Rydberg blockade on a 13-site patch of the maple-leaf lattice, at detuning Δ = 1

13 atoms sit on a triangular grid of spacing 1 (dots are empty):
 .   1   2   .
   3   4   5
 6   .   7   8
   9  10  11
 .  12  13   .
A radius of 1.9 blockades 38 pairs. No such pair may be doubly excited. In units of half the Rabi frequency, H = −Σ σˣᵢ − Δk on the allowed configurations, where k counts excited atoms and Δ = 1. Bound the lowest energy E₀.

Bounds, including those on Hψ/ψ, ⟨k⟩ and the cliques' levels, are rounded outwards (lower ones down, upper ones up). Widths come from the printed bounds.

Keeping the blockade only inside the cliques {1,2,3,4}, {5,7,8,11}, {6}, {9,10,12,13} enlarges the space, which can only lower the energy. Each clique is then a superatom whose drive grows as √size, with lowest level −(1 + √(1 + 4×4))/2 > −2.562 and −(1 + √(1 + 4×1))/2 > −1.619, so E₀ ≥ −3×2.562 − 1.619 = −9.305.

Off-diagonal elements are ≤ 0, so E₀ ≥ min Hψ/ψ for any ψ > 0 (Barta). The N(k) configurations with k excitations leave at most F(k) atoms free to be excited. Take ψ = 0.73ᵏ. Then Hψ/ψ (last column) is lowest for an excited set that leaves the most free:
k | N | such a set | its free atoms | F | −k/0.73 − k − 0.73F ≥
0 | 1 | {} | {1…13} | 13 | −9.49
1 | 13 | {1} | {6…13} | 8 | −8.21
2 | 40 | {1,6} | {7,8,11,12,13} | 5 | −8.39
3 | 29 | {1,6,8} | {12,13} | 2 | −8.57
4 | 5 | {1,6,7,12} | {} | 0 | −9.48
So this ψ gives E₀ ≥ −9.49. From above, ψ = 0.75ᵏ weights the rows by N×0.5625ᵏ ≈ 1, 7.31, 12.7, 5.16, 0.501. The unrounded weights give ⟨k⟩ ≥ 1.881, so E₀ ≤ −(1 + 2/0.75)⟨k⟩ ≤ −6.89.

Now let ψ be any function of k. Barta gives E₀ ≥ −8.58 if every ratio r(k) = ψ(k+1)/ψ(k) has F(k)r(k) ≤ 8.58 − k − k/r(k−1). Rounding each down:
  r(0) = 8.58/13 → 0.66
  r(1) = (8.58 − 1 − 1/0.66)/8 → 0.758
  r(2) = (8.58 − 2 − 2/0.758)/5 → 0.788
  r(3) = (8.58 − 3 − 3/0.788)/2 → 0.886
and finally 8.58 − 4 − 4/0.886 ≈ 0.065 ≥ 0. This is a tridiagonal eigenproblem with squared off-diagonals (k+1)F(k) = 13, 16, 15, 8. Rayleigh's upper bound replaces F(k) by its mean (k+1)N(k+1)/N(k), giving 13, 2²×40/13 ≈ 12.3, 3²×29/40 ≈ 6.53, 4²×5/29 ≈ 2.76.

Or each excited atom brings its own factor:
atoms | neighbours | factor | true occupation ≈
1, 12 | 1: {2,3,4,5} | 0.77 | 0.35
6 | 6: {3,4,9,10} | 1.09 | 0.61
2, 13 | 2: {1,3,4,5,7} | 0.77 | 0.23
8 | 8: {4,5,7,10,11} | 0.77 | 0.50
3, 9 | 3: {1,2,4,6,7,9} | 0.52 | 0.02
5, 11 | 5: {1,2,4,7,8,11} | 0.52 | 0.03
4, 10 | 4: {1,2,3,5,6,7,8,10} | 0.52 | 0.005
7 | 7: {2,3,4,5,8,9,10,11,13} | 0.77 | 0.07
Of the 88 configurations, none is worse than the first of these three:
  none excited, all free: −6×0.77 − 6×0.52 − 1.09 ≥ −8.830
  {2,6,8,13} excited, none free: −4 − 3/0.77 − 1/1.09 ≥ −8.814
  {2,6,8,12} excited, none free: −4 − 3/0.77 − 1/1.09 ≥ −8.814
So E₀ ≥ −8.830, against −9.49 with one factor.

Barta's and Rayleigh's bounds, each optimized separately, with parameters counted after symmetry and widths relative to the 3.5444 that driving provably gains below −4:
  ψ(k), from the two tridiagonal eigenvalues (4 parameters): [−8.5702, −7.0319], 43%
  a factor per excited atom (8 parameters): [−8.8109, −7.5148], 37%
  × a function of k (11 parameters): [−8.0348, −7.5261], 14%
  × a factor per free atom (19 parameters): [−7.6551, −7.5418], 3.2%
  × pair factors at distance 2 in the blockade graph (34 parameters): [−7.5715, −7.5439], 0.78%
  eigenvector (all 88 configurations): [−7.5445, −7.5444]

Eigenvectors also give E₀ ≥ −6.9647 at Δ = 0.75 and −8.1863 at 1.25. By concavity in Δ, the ground state's ⟨k⟩ lies between 4(7.5444 − 6.9647) = 2.3188 and 4(8.1863 − 7.5444) = 2.5676.